Lattice gas on the trellis lattice, with a hard core, V₄, V₅ and V₆

The infinite trellis lattice has sites (0,0), (0,1), repeated with periods (2,0) and (1,2), with metric R² = x² + 3y². Each site has an occupation n = 0 or 1, and H = Σ V nᵢnⱼ, counting each pair once, with couplings labelled by symmetry class. No two particles may form a pair of class 1, 2, 2′ or 3.

class | R² | example | pairs per site
1 | 3 | (0,0) to (0,1) | 1/2
2 | 4 | (1,−1) to (0,0) | 1
2′ | 4 | (0,0) to (2,0) | 1
3 | 7 | (0,0) to (2,1) | 1
4 | 12 | (3,−1) to (0,0) | 1
5 | 13 | (0,0) to (1,2) | 2
6 | 16 | (0,0) to (4,0) | 1

Bound the least energy per site E₀ at each density θ from 0 to close packing, for (V₄, V₅, V₆) = (−3, 3, 2), (20, 19, 13), (4, 1, 3) and (20, 12, −11).

With spatial averages θ = ⟨n⟩ and P = ⟨nᵢnⱼ⟩, the energy per site is E = V₄P₄ + 2V₅P₅ + V₆P₆. An inequality that holds in every state of a small cluster can be averaged over all the cluster's symmetry images. That makes it a linear constraint on these moments in any configuration, periodic or not. Below, a, b, c, … are the values on a cluster's sites, in order, and brackets give the classes of their pairs. Coexisting domains of two structures attain the chord between their points (θ, E). Kanamori's method proves a chord to be E₀ by writing E minus the chord as a sum of nonnegative terms.

For (−3, 3, 2), E = −3P₄ + 6P₅ + 2P₆. A search of periodic cells suggests these structures, with moments (θ, P₄, P₅, P₆):
I: the empty lattice; (0, 0, 0, 0); E = 0
II: particles only where x + 3y ≡ 0 mod 6 (12-site cell); (1/6, 1/6, 0, 0); E = −1/2
III: particles only where 4x + y ≡ 0, 7 mod 10 (10-site cell); (1/5, 1/10, 0, 0); E = −3/10
IV: particles only where 2x − y ≡ 0, 7 mod 16 (8-site cell); (1/4, 1/8, 1/8, 0); E = 3/8

On the pair a (3,−1), b (0,0) [in class 4], L₁ = ⟨a(1−b)⟩ = θ − P₄ ≥ 0.
Chord I–II is exact, as E + 3θ = 3L₁ + 6P₅ + 2P₆ ≥ 0.
On the 7-site cluster a (−2,0), b (0,0), c (2,0), d (−2,1), e (0,1), f (2,1), g (1,2), add these lines, whose means follow the arrows:
  d − (a + b + c + e + f) → −4θ
  −2dg → −2P₄
  2cg → 2P₅
  ac − df → 0, in class 6
  af − cd → 0, in a further class 7, with R² = 19
Over 18 allowed states the least sum is −1, so L₂ = 1 − 4θ − 2P₄ + 2P₅ ≥ 0.
Chord II–III is exact, as E − (6θ − 3/2) = (3/2)L₂ + 3P₅ + 2P₆ ≥ 0.
On a (0,0), b (2,0), c (0,1), d (2,1), e (1,2) [ab, ac, ad, bc, bd, cd, ce, de excluded; ae, be in class 5], the integer N = a+b+c+d+e has ⟨N⟩ = 5θ and ⟨N²⟩ = 5θ + 4P₅, so (N−1)(N−2) ≥ 0 gives L₃ = 1 − 5θ + 2P₅ ≥ 0.
Chord III–IV is exact, as E − ((27/2)θ − 3) = (3/2)L₂ + (3/2)L₃ + 2P₆ ≥ 0.
On (1,−2), (0,0), (2,0) [bc excluded; ab, ac in 5], (b+c−a)(b+c−a−1) ≥ 0 gives L₄ = θ − 2P₅ ≥ 0.
Also 1/4 − θ = (1/4)L₃ + (1/4)L₄, so IV is close-packed.

So at chemical potential μ the ground state has θ = 1/6 for −3 < μ < 6 and θ = 1/5 for 6 < μ < 27/2. A linear program at fixed θ also bounds E₀, starting from the range that the one-site moment leaves each term alone (Fréchet's inequalities). The table gives its bound at the θ of II, III and IV as larger clusters are admitted, and the worst gap there, relative to |E| = 1/2 of II.

θ | 1/6 | 1/5 | 1/4 | gap
each term alone (Fréchet) | −1/2 | −3/5 | −3/4 | 225%
plus L on ≤ 3 sites | −1/2 | −3/5 | −3/4 | 225%
plus L on ≤ 5 sites | −1/2 | −3/5 | 0 | 75%
plus L on ≤ 7 sites | −1/2 | −3/10 | 3/8 | 0

For (20, 19, 13), E = 20P₄ + 38P₅ + 13P₆. The candidates are:
I: θ = 0, E = 0
V: particles only where 2x + 3y ≡ 1 mod 6 (6-site cell); (1/6, 0, 0, 0); E = 0
III: θ = 1/5, E = 2
IV: θ = 1/4, E = 29/4

Chord I–V is exact, as E = 20P₄ + 38P₅ + 13P₆ ≥ 0.
On a (−1,−1), b (1,−1), c (−2,0), d (0,0), e (2,0), f (0,1) [ab, ac, ad, bd, be, cd, cf, de, df, ef excluded; ae, bc in 4; af, bf in 5; ce in 6], N = a+b+c+d+e+f has ⟨N⟩ = 6θ and ⟨N²⟩ = 6θ + 4P₄ + 4P₅ + 2P₆, so (N−1)(N−2) ≥ 0 gives L₅ = 1 − 6θ + 2P₄ + 2P₅ + P₆ ≥ 0.
Chord V–III is exact, as E − (60θ − 10) = 10L₅ + 18P₅ + 3P₆ ≥ 0.
Chord III–IV is exact, as E − (105θ − 19) = 9L₃ + 10L₅ + 3P₆ ≥ 0.
So θ = 1/6 for 0 < μ < 60 and θ = 1/5 for 60 < μ < 105. At θ = 1/4 the linear program's bound, with Fréchet's inequalities always kept, drops from 29/4 to 55/8 without L₃ and 19/4 without L₅. No other single L matters there.

For (4, 1, 3), E = 4P₄ + 2P₅ + 3P₆. The candidates are:
I: θ = 0, E = 0
V: θ = 1/6, E = 0
VI: particles only where 2x − y ≡ 0, 1 mod 10 (10-site cell); (1/5, 0, 1/10, 0); E = 1/5
IV: θ = 1/4, E = 3/4

Chord I–V is exact, as E = 4P₄ + 2P₅ + 3P₆ ≥ 0.
Chord V–VI is exact, as E − (6θ − 1) = L₅ + 2P₄ + 2P₆ ≥ 0.
Chord VI–IV is exact, as E − (11θ − 2) = L₄ + 2L₅ + P₆ ≥ 0.
So θ = 1/6 for 0 < μ < 6 and θ = 1/5 for 6 < μ < 11. At θ = 1/4 the linear program's bound drops from 3/4 to 1/2 without L₄ and 1/4 without L₅. No other single L matters there.

For (20, 12, −11), E = 20P₄ + 24P₅ − 11P₆. The candidates are:
I: θ = 0, E = 0
VII: particles only where 6x − y ≡ 0, 15 mod 24 (12-site cell); (1/6, 0, 0, 1/6); E = −11/6
VIII: particles only where 2x − y ≡ 3 mod 8 (4-site cell); (1/4, 0, 1/8, 1/4); E = 1/4

On (0,0), (4,0) [in class 6], L₆ = ⟨b(1−a)⟩ = θ − P₆ ≥ 0.
Chord I–VII is exact, as E + 11θ = 11L₆ + 20P₄ + 24P₅ ≥ 0.
On a (0,0), b (2,0), c (0,1), d (2,1), e (−1,2), f (1,2), g (3,2), add:
  −(a + b + c + d + f) → −5θ
  ae + af + bf + bg → 4P₅
  −eg → −P₆
Over 19 allowed states the least sum is −1, so L₇ = 1 − 5θ + 4P₅ − P₆ ≥ 0.
Chord VII–VIII is exact, as E − (25θ − 6) = 5L₆ + 6L₇ + 20P₄ ≥ 0.
So θ = 1/6 for −11 < μ < 25.

The searches whose results were kept took 0.06 s, with candidate clusters and inequalities already listed.